Young-diagram inequalities for the SU(4) comb

For each n ∈ ℤ, the sites aₙ and bₙ have four states (colours), P swaps two sites, and

H = Σₙ [−2 P(aₙ, aₙ₊₁) + 3 P(aₙ, bₙ)].

Bound the ground-state energy per cell, e, in exact rationals.

Bounds and percentage ranges are rounded outwards (lower ends down, upper ends up). The gap and percentages come from the printed bounds.

Averaged over n, let x = ⟨P(aₙ, aₙ₊₁)⟩ and y = ⟨P(aₙ, bₙ)⟩, so that e = −2x + 3y. A block here is two groups of sites, with one coupling inside each and one between them. The sum P(A) of all swaps in a group equals Σ(column − row) over the boxes of its Young diagram, which has at most four rows and is written by row lengths. The swaps across are P(A; B) = P(A ∪ B) − P(A) − P(B), and α⊗β → γ gives the diagrams of A, B and A ∪ B. A block's lowest level is a linear inequality on the means, and a linear program combines these.

Single bonds give x ≤ 1 and y ≥ −1, so e ≥ −2 − 3 = −5. Such blocks of three, four, five or six gain nothing in x and y alone.

All two-group blocks of up to six among seven consecutive sites (ordered a₁, b₁, a₂, …), with 10 unknowns, stay at −5.

From above, take products of antisymmetrized blocks. A swap is −1 inside one, and between blocks its mean is the chance of equal colours. Periods of 1, 2, 3 and 4 cells were searched.
- Single sites, repeated every cell: give colour 1 to a₁ and colour 2 to b₁. Then x = 1 and y = 0, so e ≤ −2.
- Pairs, repeated every cell: antisymmetrize a₁b₁ in colours {1, 2}. Then x = 1/2 and y = −1, so e ≤ −4.
- Up to four sites: nothing lower was found.

Numerically, weighted clusters of 8 sites certify e ≥ −4.2157 (1 s), and a matrix-product state of bond dimension 32 certifies e ≤ −4.2097 (1 s). The gap between the rational bounds −5 and −4 is 1.00, about 22% of the best upper bound's depth below the infinite-temperature energy of 0.25. By the numerical bounds, the rational lower bound's own error is 78 to 80% of that gap.

The matrix-product state has x = 0.6912 and y = −0.9424 (uncertified). Its excess over −5 is the sum of each inequality's slack times its multiplier:

inequality | slack | multiplier | product
x ≤ 1 | 0.3088 | 2 | 0.6176
y ≥ −1 | 0.0576 | 3 | 0.1728

These products, from the rounded means, add up to 0.7904.